Density-matrix bounds for HNNH⁺ as it twists about N1–N2, (7e, 6o)

The model geometry is planar C2h, with these bond lengths in Å: N1–N2 1.16; N1–H1, N2–H2 1.05. Angle: H1–N1–N2 126°. Dihedral: H1–N1–N2–H2 180°. From there the two halves turn rigidly about N1–N2, until the dihedral H1–N1–N2–H2 is θ = 0°, 30°, 60°, 90°, 120°, 150° and 180°. At each point H is the Coulomb Hamiltonian of 7 electrons in the 6 natural orbitals of a ²A CASSCF/def2-SVP solution, with 4 inner orbitals (2 a, 2 b) kept full. The orbitals are instead those of ²B at 0, 30 and 60°. This finite model is defined by its integrals in double precision, and its lower bounds say nothing about the continuum.

Orbitals at 180° (C2 labels; main atomic weights):
1 (a): σ(N1–N2); N 2p 78%, N 2s 16%
2 (b): in-plane π(N1–N2); N 2p 82%, N 2s 18%
3 (a): π(N1–N2); N 2p 100%
4 (a): in-plane π*(N1–N2); N 2p 81%, N 2s 12%
5 (b): π*(N1–N2); N 2p 99%
6 (b): σ*(N1–N2); N 2p 62%, N 2s 36%

E(θ) is H's lowest doublet eigenvalue, in millihartree (mEh) from −109.581 hartree. The correlation energy will mean its depth below Φ, the high-spin determinant of these orbitals with most weight in that state. How do the lower bounds hold up along this path, and what do they prove about its shape?

Energy bounds are rounded outwards (lower ones down, upper ones up). The gaps and percentages that follow come from the printed numbers.

⟨H⟩ is linear in the one- and two-electron density matrices (the moments), so its minimum under conditions that every state obeys is a lower bound, here certified in interval arithmetic. The minimizing moments are called the optimum. With annihilators a, occupations n = a†a and their total N, ⟨B†B⟩ ≥ 0 for any linear combination B of monomials aa (D), a†a† (Q) or a†a (G). For aaa (T1) or a†aa (T2), the three-electron terms cancel in ⟨B†B + BB†⟩ ≥ 0. With S_z = S = 1/2, the sum rules are ⟨X(N↑ − 4)⟩ = ⟨X(N↓ − 3)⟩ = ⟨XS₊⟩ = 0 for X = 1 or a†a.

Full CI gives the trial state Ψ, which is numerically exact, so the gaps below are the lower bounds' own slack.
θ | state | natural occupations | weight of Φ | correlation energy | E ≤
0° | ²B | 1.98 1.97 1.92 1.03 0.08 0.02 | 0.94 | 109 | −94.598
30° | ²B | 1.98 1.97 1.92 1.03 0.08 0.02 | 0.94 | 109 | −90.731
60° | ²B | 1.98 1.97 1.91 1.02 0.09 0.02 | 0.93 | 108 | −78.645
90° | ²A | 1.98 1.97 1.91 1.02 0.10 0.02 | 0.93 | 109 | −51.028
120° | ²A | 1.98 1.97 1.92 1.02 0.09 0.02 | 0.93 | 107 | −80.857
150° | ²A | 1.98 1.97 1.92 1.03 0.08 0.02 | 0.94 | 107 | −100.516
180° | ²A | 1.98 1.97 1.92 1.03 0.08 0.02 | 0.94 | 107 | −107.305

Lower bounds, with each gap as a share of the correlation energy:
θ | DQ | DQG | DQG+T1 | DQG+T1+T2
0° | −451 (327%) | −100.03 (5.0%) | −97.94 (3.1%) | −94.871 (0.25%)
30° | −446 (326%) | −96.21 (5.0%) | −94.05 (3.0%) | −90.999 (0.25%)
60° | −432 (327%) | −84.24 (5.2%) | −81.95 (3.1%) | −78.899 (0.24%)
90° | −403 (323%) | −57.03 (5.5%) | −54.47 (3.2%) | −51.264 (0.22%)
120° | −430 (326%) | −86.29 (5.1%) | −84.10 (3.0%) | −81.086 (0.21%)
150° | −448 (325%) | −105.66 (4.8%) | −103.69 (3.0%) | −100.746 (0.21%)
180° | −455 (325%) | −112.36 (4.7%) | −110.47 (3.0%) | −107.536 (0.22%)
mean seconds | 0.08 | 0.1 | 0.3 | 1.9

Next is the DQG optimum, uncertified. An eigenvalue is the least value of a condition's mean square over B with coefficients of norm 1 (– if above −10⁻⁵).
θ | DQG gap | largest difference from Ψ's occupations | T1 eigenvalue | T2 eigenvalue | gap closed by T1
0° | 5.432 | 0.012 | −0.0033 | −0.0048 | 38%
30° | 5.479 | 0.013 | −0.0028 | −0.0048 | 39%
60° | 5.595 | 0.014 | −0.0033 | −0.0055 | 41%
90° | 6.002 | 0.019 | −0.0037 | −0.0063 | 43%
120° | 5.433 | 0.014 | −0.0037 | −0.0055 | 40%
150° | 5.144 | 0.012 | −0.0037 | −0.0054 | 38%
180° | 5.055 | 0.012 | −0.0040 | −0.0059 | 37%

At 90°, where the DQG gap is largest in mEh, Ψ has the leading weights |222100⟩ 0.930, |220120⟩ 0.032, |211210⟩ 0.019 (digits are occupations of that point's natural orbitals, in order). The DQG optimum violates T2, for example on orbitals 1 [σ(N1–N2)], 5 [π*(N1–N2)] and 6 [σ*(N1–N2)]. For B = a†₅↓a₆↑a₁↑ (braces are anticommutators), {B†, B} = n₁↑(1−n₅↓)n₆↑ + (1−n₁↑)n₅↓(1−n₆↑) = n₅↓ − n₁↑n₅↓ + n₁↑n₆↑ − n₅↓n₆↑ has the mean 0.0010 in Ψ, but −0.0017 in that optimum. Alone, this inequality gives E ≥ −56.97, closing 1.0% of the gap.

That optimum also violates T1, for example on orbitals 1 [σ(N1–N2)], 3 [π(N1–N2)] and 6 [σ*(N1–N2)]. For B = a₆↑a₃↓a₁↑, {B†, B} = n₁↑n₃↓n₆↑ + (1−n₁↑)(1−n₃↓)(1−n₆↑) = 1 − n₁↑ − n₃↓ − n₆↑ + n₁↑n₃↓ + n₁↑n₆↑ + n₃↓n₆↑ has the mean 0.0015 in Ψ, but −0.0012 in that optimum. Alone, this inequality gives E ≥ −57.00, closing 0.5% of the gap.

At 180°, Ψ has the leading weights |222100⟩ 0.937, |220120⟩ 0.024, |211210⟩ 0.023. The DQG optimum violates T2, for example on orbitals 2 [in-plane π(N1–N2)], 3 [π(N1–N2)] and 4 [in-plane π*(N1–N2)]. Take B₁ = a†₂↑a₄↓a₃↓ and B₂ = a†₃↑a₄↓a₂↓.
rounded mean of | Ψ | DQG
{B₁†, B₁} = (1−n₂↑)n₃↓n₄↓ + n₂↑(1−n₃↓)(1−n₄↓) = n₂↑ − n₂↑n₃↓ − n₂↑n₄↓ + n₃↓n₄↓ | 0.0281 | 0.0291
{B₂†, B₂} = n₂↓(1−n₃↑)n₄↓ + (1−n₂↓)n₃↑(1−n₄↓) | 0.0017 | −0.0002
{B₁†, B₂} = −[n₄↓ + (1−n₄↓)]a†₃↑a†₃↓a₂↓a₂↑ = −a†₃↑a†₃↓a₂↓a₂↑ | −0.0060 | −0.0075
The last column's −0.0002 for B₂ is already impossible, and the cross term makes it worse. For B = B₁ + 3B₂, ⟨B†B + BB†⟩ = 0.0291 − 9×0.0002 − 6×0.0075 = −0.0177, against 0.0074 in Ψ. Alone, this 2×2 block gives E ≥ −112.31, closing 1.0% of the gap.

That optimum also violates T1, for example on orbitals 2 [in-plane π(N1–N2)], 3 [π(N1–N2)] and 5 [π*(N1–N2)]. Take B₁ = a₃↓a₂↓a₂↑ and B₂ = a₅↓a₅↑a₃↓.
rounded mean of | Ψ | DQG
{B₁†, B₁} = n₂↑n₂↓n₃↓ + (1−n₂↑)(1−n₂↓)(1−n₃↓) = 1 − n₂↑ − n₂↓ − n₃↓ + n₂↑n₂↓ + n₂↑n₃↓ + n₂↓n₃↓ | 0.9432 | 0.9389
{B₂†, B₂} = n₃↓n₅↑n₅↓ + (1−n₃↓)(1−n₅↑)(1−n₅↓) | 0.0017 | −0.0002
{B₁†, B₂} = [n₃↓ + (1−n₃↓)]a†₂↑a†₂↓a₅↓a₅↑ = a†₂↑a†₂↓a₅↓a₅↑ | −0.0368 | −0.0414
The last column's −0.0002 for B₂ is already impossible, and the cross term makes it worse. For B = B₁ + 14B₂, ⟨B†B + BB†⟩ = 0.9389 − 196×0.0002 − 28×0.0414 = −0.2595, against 0.2460 in Ψ. Alone, this 2×2 block gives E ≥ −112.33, closing 0.6% of the gap.

One point's lower bound and another's upper bound enclose E(90°) − E(180°), which the trial energies put at 56.277.
conditions | at least | at most | width over that
DQG | −57.03 − (−107.305) = 50.275 | −51.028 − (−112.36) = 61.332 | 20%
DQG+T1 | −54.47 − (−107.305) = 52.835 | −51.028 − (−110.47) = 59.442 | 12%
DQG+T1+T2 | −51.264 − (−107.305) = 56.041 | −51.028 − (−107.536) = 56.508 | 0.83%
DQG proves that 180° is the lowest of these points in this orbital space, whereas DQ cannot rule out 0°, 30°, 60°, 90°, 120° or 150°.